Moment bounds for ions of spin 1/2 and 1 joined by two ligands at 105°

The cluster has seven orbitals and 11 electrons, with model parameters in eV:
- ion A: orbital d₁ at ε = −5; U = 8
- ligands L and M: orbitals x and y at ε = −6; U = 4, J = 1.2
- ion B: orbitals d₁ and d₂ at ε = −11; U = 8, J = 1
Each atom has Σ εᵢnᵢ + U Σ nᵢ↑nᵢ↓, plus Kanamori's (U − 5J/2)nᵢnⱼ − 2J Sᵢ·Sⱼ + J(c†ᵢ↑c†ᵢ↓cⱼ↓cⱼ↑ + h.c.) for each pair of its orbitals. The hopping −t Σσ (c†ᵢσ cⱼσ + h.c.) has t = 0.79 for A(d₁)–L(x) and A(d₁)–M(x); t = −0.79 for B(d₁)–L(x) and B(d₁)–M(x); t = 0.61 for A(d₁)–L(y), B(d₁)–L(y), A(d₁)–M(y) and B(d₁)–M(y); t = 0.1 for A(d₁)–B(d₁).

E(S) is this finite model's lowest energy with total spin S, measured from −46 eV, the rounded minimum without hopping. Do high-degree operators on single atoms or bilinears between atoms give the better lower bound?

Bounds are rounded outwards (lower ones down, upper ones up). Gaps and percentages come from the printed numbers, and those marked ≤ are rounded up.

Writing n(s) for n electrons with spin s, the interacting atoms have these lowest energies at and near their fillings:
- A: 0(0) at 0; 1(1/2) at −5; 2(0) at −2
- L and M: 2(0) at −9.2; 2(1) at −11.6; 3(1/2) at −12; 4(0) at −12
- B: 1(1/2) at −11; 2(0) at −15; 2(1) at −17; 3(1/2) at −14

Without hopping, a lowest state has 1(1/2) on A, 4(0) on L, 4(0) on M and 2(1) on B, at −5 − 12 − 12 − 17. With it, numerical eigenvectors give E(1/2) ≤ −1.13191 and E(3/2) ≤ −1.10498. For certified lower bounds we minimize ⟨H⟩ over symmetric moments that make ⟨X†Y⟩ positive semidefinite for X and Y in one list for the whole cluster, in a state annihilated by Σnᵢ − 11, by the total Sᶻ − S and S⁺, and by operators that lead to an impossible sector. The list always has 1, c, c† and the bilinears within each atom.

One route adds the bilinears between atoms, which gives the D, Q and G conditions. The other makes each interacting atom's density matrix positive, and adds the spin-½ parts of its cubic operators c†cc and quintic ones c†c†ccc, with adjoints, in which just one orbital, a hopping one, appears an odd number of times. For example, with L's orbitals numbered in order, the commutator of c₁↑ with that atom's energy is −6c₁↑ + 4n₁↓c₁↑ + 0.4n₂↑c₁↑ + 1.6n₂↓c₁↑ − 1.2S⁻₂c₁↓ + 1.2c†₁↓c₂↓c₂↑. Spin dressing adds Sᶻc↑ + S⁻c↓, with an ion's spin and another atom's hopping electron.

constraints | moments for each S | seconds | E(1/2) ≥ | E(3/2) ≥ | gap/|E(1/2)|
atomic density matrices | 179, 179 | 0.4 | −1.656 | −1.1084 | 46%
those + cubic | 433, 433 | 0.9 | −1.254 | −1.10501 | 11%
those + cubic + quintic | 937, 937 | 3.7 | −1.233 | −1.10501 | 8.9%
DQG | 595, 595 | 1.4 | −1.13198 | −1.10499 | ≤0.01%
DQG + atomic density matrices | 607, 607 | 3.6 | −1.13198 | −1.10499 | ≤0.01%
both routes | 1271, 1271 | 18 | −1.13192 | −1.10499 | ≤0.01%
both + spin dressing | 1621, 1621 | 37 | −1.13192 | −1.10499 | ≤0.01%

For the doublet, which hopping takes down to −1.13 eV, DQG ends within 0.07 meV, while the atomic route leaves 101.09 meV. The trial states put the quartet 26.93 meV above the doublet, and the table proves at least 26.92 meV. These are some uncertified optimal moments for S = 1/2, each rounded on its own, where a hop is Σσ (c†c + h.c.).

mean of | first row | with cubic | DQG | last row | trial state, symmetrized
electrons in A(d₁) | 1.000 | 1.067 | 1.134 | 1.134 | 1.134
electrons in L(x) | 1.824 | 1.886 | 1.906 | 1.906 | 1.906
electrons in L(y) | 1.971 | 1.938 | 1.959 | 1.959 | 1.959
electrons in B(d₁) | 1.000 | 1.074 | 1.135 | 1.135 | 1.135
electrons in B(d₂) | 1.410 | 1.212 | 1.000 | 1.000 | 1.000
spin squared on A | 0.750 | 0.698 | 0.648 | 0.648 | 0.648
spin squared on B | 1.488 | 1.629 | 1.828 | 1.828 | 1.828
hop A(d₁)–L(x) | 0.761 | 0.494 | 0.426 | 0.426 | 0.426
hop A(d₁)–L(y) | 0.143 | 0.324 | 0.249 | 0.249 | 0.249
hop A(d₁)–B(d₁) | 1.297 | 0.228 | 0.213 | 0.212 | 0.212
hop L(x)–B(d₁) | −0.761 | −0.481 | −0.425 | −0.424 | −0.424
spin product of A and B | −0.631 | −0.686 | −0.801 | −0.801 | −0.801

Scaling every hopping changes the comparison as follows, leaving out S = 3/2 (within 1 meV throughout).

S | factor | E(S) ≤ | with cubic | gap | DQG | gap
1/2 | 0.25 | −0.082317 | −0.0835 | 1.4% | −0.082318 | ≤0.01%
1/2 | 0.5 | −0.31755 | −0.3294 | 3.7% | −0.31756 | ≤0.01%
1/2 | 2 | −3.4939 | −4.146 | 19% | −3.4956 | 0.049%
1/2 | 4 | −11.24593 | −11.523 | 2.5% | −11.24614 | ≤0.01%